Stretching zero-point energy of methyl isothiocyanate

Consider the 6 bonds of methyl isothiocyanate (SMILES CN=C=S), leaving out all other motion: 1 is C–N (1.408 Å, a = 1.89 Å⁻¹); 2 is C–N (1.185 Å, a = 2.07 Å⁻¹); 3 is C–S (1.593 Å, a = 1.95 Å⁻¹); 4 and 5 are C–H (1.104 Å, a = 1.97 Å⁻¹); 6 is C–H (1.103 Å, a = 1.96 Å⁻¹). With Δrᵢ a bond's extension and aᵢ its Morse parameter, let xᵢ = aᵢΔrᵢ ∈ ℝ, pᵢ = −i∂/∂xᵢ and yᵢ = 1 − exp(−xᵢ). Wilson's kinetic matrix and B3LYP/def2-SVP force constants, rounded and without couplings under 0.4%, give symmetric matrices g and f. In cm⁻¹, H = p·gp + y·fy, with

p·gp = 9.318p₁² + 11.18p₂² + 7.347p₃² + 70.37(p₄² + p₅²) + 69.65p₆² − 9.306p₁p₂ − 3.725(p₁p₄ + p₁p₅) − 3.676p₁p₆ − 11.34p₂p₃ − 3.408p₄p₅ − 3.363(p₄p₆ + p₅p₆),
y·fy = 43800y₁² + 103300y₂² + 46130y₃² + 33630(y₄² + y₅²) + 34200y₆² − 560y₁y₃ + 3013(y₁y₄ + y₁y₅) + 3028y₁y₆ + 11330y₂y₃ − 681(y₂y₄ + y₂y₅) − 562.2y₂y₆ + 349.3(y₃y₄ + y₃y₅) + 461.2y₄y₅ + 492.7(y₄y₆ + y₅y₆).

Bound its lowest eigenvalue E. All claims are about this model, not about experiment.

Bounds, including any figure marked "at least", are rounded outwards (lower ones down, upper ones up); within lower bounds, ε and d·η/2 are rounded up. The percentages below come from the printed numbers.

Uncoupled, each bond would be a Morse oscillator with energy √(gᵢᵢfᵢᵢ) − gᵢᵢ/4, in all 636.520 + 1071.865 + 580.329 + 2·1520.765 + 1525.970 = 6856.214. Since |2gᵢⱼpᵢpⱼ| ≤ ε(gᵢᵢpᵢ² + gⱼⱼpⱼ²) for ε = |gᵢⱼ|/√(gᵢᵢgⱼⱼ), and likewise for f, paying for the cross terms leaves the shares (0.325, −0.082, 0.374, 0.877, 0.877, 0.877) of the gᵢᵢ and (0.873, 0.9, 0.9, 0.934, 0.934, 0.939) of the fᵢᵢ. With a share that is negative, this way of separating the bonds gives no useful bound.

Completing a square with any vector field F(x) gives p·gp ≥ div F − F·g⁻¹F. Take F = N(y − η) for a matrix N with diagonal d, so that div F = Σdᵢ(1 − yᵢ), and put η = f⁻¹d/2. What remains is a quadratic form, and

E ≥ tr N − d·η/2 whenever f − Nᵀg⁻¹N ⪰ 0.

For N = diag(320.7, 450.8, 255.4, 1464, 1464, 1468.9) that matrix has the pivots 26600, 47300, 18700, 2440, 1820, 0.474, and E ≥ 5423.8 − 47.90. The choice N = √(gf) makes the matrix vanish. Its trace is half the sum of the harmonic frequencies 701.6, 1231.2, 2304.9, 3019.8, 3103.0, 3108.9, which before their rounding is at least 6734.77. It has d = (597.72, 1016.34, 504.36, 1537.11, 1537.11, 1542.14) and η = (0.00455, 0.00487, 0.00473, 0.0224, 0.0224, 0.0221), whose unrounded values give d·η/2 ≤ 56.41.

From above, take the product of exp(−bᵢ(1 − mᵢ)xᵢ + bᵢyᵢ), with b = (68.56, 96.12, 79.24, 21.86, 21.86, 22.16) and means ⟨y⟩ = m = (0.00503, 0.0051, 0.00554, 0.0224, 0.0224, 0.0221). Its energy is 3400.36 (kinetic) + 3400.47 (variances) + 57.57 (m·fm). Ritz's method multiplies it by polynomials in y. Each distance below is to the best opposite bound, 6678.36 or 6678.96, relative to the anharmonic correction 56.41.

method | bound | distance | time
N diagonal | ≥ 5375.90 | 2310% | 30 ms
N on bonds that meet (22 entries) | ≥ 6595.9 | 147% | 40 ms
N full (36 entries) | ≥ 6678.36 | 1.1% | 20 ms
degree 0 (1 function) | ≤ 6858.4 | 319% | 50 ms
degree 2 (28 functions) | ≤ 6704.1 | 46% | 50 ms
degree 4 (210 functions) | ≤ 6683.1 | 8.4% | 60 ms
degree 6 (924 functions) | ≤ 6679.7 | 2.4% | 90 ms
degree 8 (3003 functions) | ≤ 6678.96 | 1.1% | 200 ms

So 6678.36 ≤ E ≤ 6678.96 for methyl isothiocyanate, and the uncoupled value is too high by at least 170.

Forcing some entries of N to zero, and maximizing its trace again, shows what the 5 kinds of pair with the largest |NᵢⱼNⱼᵢ| are worth; the loss is the fall in the lower bound. Couplings are relative to the geometric mean of the diagonal, and the correlation of the y's is the Ritz state's.

pairs | bonds | in g | in f | correlation | loss
(2,3) | C–N, C–S | −0.626 | 0.082 | −0.387 | 480
(1,2) | C–N, C–N | −0.456 | 0 | −0.251 | 380
(1,3) | C–N, C–S | 0 | −0.006 | −0.074 | 72
(1,6) | C–N, C–H | −0.072 | 0.039 | −0.052 | 13
(1,4) (1,5) | C–N, C–H | −0.073 | 0.039 | −0.053 | 24

For other masses, recalculate the full N, and the Ritz value at degree 8 with b and m adapted to the new g. A deuteron on bond 4 makes g₄₄ = 37.94 and 6275.74 ≤ E ≤ 6276.35. A deuteron on bond 6 makes g₆₆ = 37.55 and 6274.32 ≤ E ≤ 6274.92. In this model deuterium therefore prefers bond 6 (C–H), by at least 0.82 cm⁻¹.

Gaps and ratios use the printed bounds unless stated. Intermediate decimals and uncertified values are each rounded from full precision. The final lower bound is that of the full N, kept to eight decimals.